Weighted Anderson clusters for the spin-2 Heisenberg chain with biquadratic exchange

Each site n ∈ ℤ has a spin Sₙ of length 2 (ħ = 1), and

H = Σₙ [Sₙ·Sₙ₊₁ − 0.1 (Sₙ·Sₙ₊₁)²].

Bound the ground-state energy per site, e, by sharing each coupling among its copies in a finite cluster, equally and then optimally.

Gaps come from the printed, rounded bounds.

If the translates of K add up to H, then e is at least K's lowest level. All bounds are verified and rounded outwards. On S₁…S₄, equal shares give

K = (1/3) (S₁·S₂ + S₂·S₃ + S₃·S₄) − (1/30) [(S₁·S₂)² + (S₂·S₃)² + (S₃·S₄)²].

The lowest sectors of K begin at −7.819 for total spin 0 (5 multiplets), −7.488 for 1 (12), −6.830 for 2 (16) and −5.877 for 3 (17). So e ≥ −7.819.

The lowest multiplet has ⟨S₁·S₂⟩ = −5.49, ⟨S₂·S₃⟩ = −4.18 and ⟨S₃·S₄⟩ = −5.49; ⟨(S₁·S₂)²⟩ = 30.73, ⟨(S₂·S₃)²⟩ = 21.51 and ⟨(S₃·S₄)²⟩ = 30.73. To first order, moving part of a positive coupling to a copy with a higher mean, or of a negative coupling to a copy with a lower mean, raises the level. Optimizing and rounding gives

K = 0.25 S₁·S₂ + 0.5 S₂·S₃ + 0.25 S₃·S₄ − 0.025 (S₁·S₂)² − 0.05 (S₂·S₃)² − 0.025 (S₃·S₄)².

The lowest sectors of K begin at −7.640 for total spin 0, −7.446 for 1, −7.055 for 2 and −6.477 for 3. So e ≥ −7.640.

Matrix-product states of bond dimension χ give e ≤ −6.907 (χ = 2), −7.128 (χ = 4), −7.194 (χ = 8), −7.205 (χ = 16), −7.210 (χ = 32) and −7.211 (χ = 48). The table has each cluster's lower bound with equal shares, that level's total spin, and the bound with optimized shares. A gap is the distance to −7.211 as a fraction of that bound's depth below the infinite-temperature energy of −1.2.

cluster | states | equal shares | total spin | gap | optimized | gap | time
S₁S₂ | 25 | −9.6 | 0 | 40% | −9.6 | 40% | 0.01 s
S₁S₂S₃ | 125 | −7.640 | 2 | 7.1% | −7.640 | 7.1% | 0.01 s
S₁…S₄ | 625 | −7.819 | 0 | 10% | −7.640 | 7.1% | 0.06 s
S₁…S₅ | 3125 | −7.474 | 2 | 4.4% | −7.389 | 3.0% | 0.2 s
S₁…S₆ | 15625 | −7.535 | 0 | 5.4% | −7.389 | 3.0% | 4 s

So −7.389 ≤ e ≤ −7.211. The lower bound comes from the row S₁…S₆, whose shares are listed below. On S₁…S₅ optimizing gains 0.085. With the rest kept equal, reweighting Sₙ·Sₙ₊₁ alone recovers over 99.9% of the unrounded gain; (Sₙ·Sₙ₊₁)² alone, 96% (separate gains need not add up).

On S₁…S₆, the rounded shares below, listed from left to right, prove e ≥ −7.389. At the optimum, some state of the lowest level gives all copies of a term one mean. The means are uncertified.

term | copies' means at equal shares | new shares | common mean at the optimum | trial state
Sₙ·Sₙ₊₁ | −5.37, −4.39, −5.04, −4.39, −5.37 | 0.054, 0.276, 0.381, 0.259, 0.03 | −4.852 | −4.752
(Sₙ·Sₙ₊₁)² | 29.62, 22.50, 26.84, 22.50, 29.62 | −0.014, −0.024, −0.027, −0.021, −0.014 | 25.362 | 24.595

Periodic rings have the uncertified energies per site −7.6400 for 4 sites (below [−7.389, −7.211]), −6.1533 for 5 (above) and −7.3882 for 6 (inside).

With coupling J on (Sₙ·Sₙ₊₁)², the cluster S₁…S₄ has these rounded best shares. The upper bounds use χ ≤ 16.

J | equal-share bound | shares of Sₙ·Sₙ₊₁ | (Sₙ·Sₙ₊₁)² | e ≥ | e ≤
−0.05 | −6.441 | 0.25, 0.5, 0.25 | −0.0125, −0.025, −0.0125 | −6.318 | −5.979
−0.15 | −9.206 | 0.25, 0.5, 0.25 | −0.0375, −0.075, −0.0375 | −8.967 | −8.435
−0.2 | −10.601 | 0.25, 0.5, 0.25 | −0.05, −0.1, −0.05 | −10.295 | −9.668
−0.3 | −13.405 | 0.25, 0.5, 0.25 | −0.075, −0.15, −0.075 | −12.959 | −12.140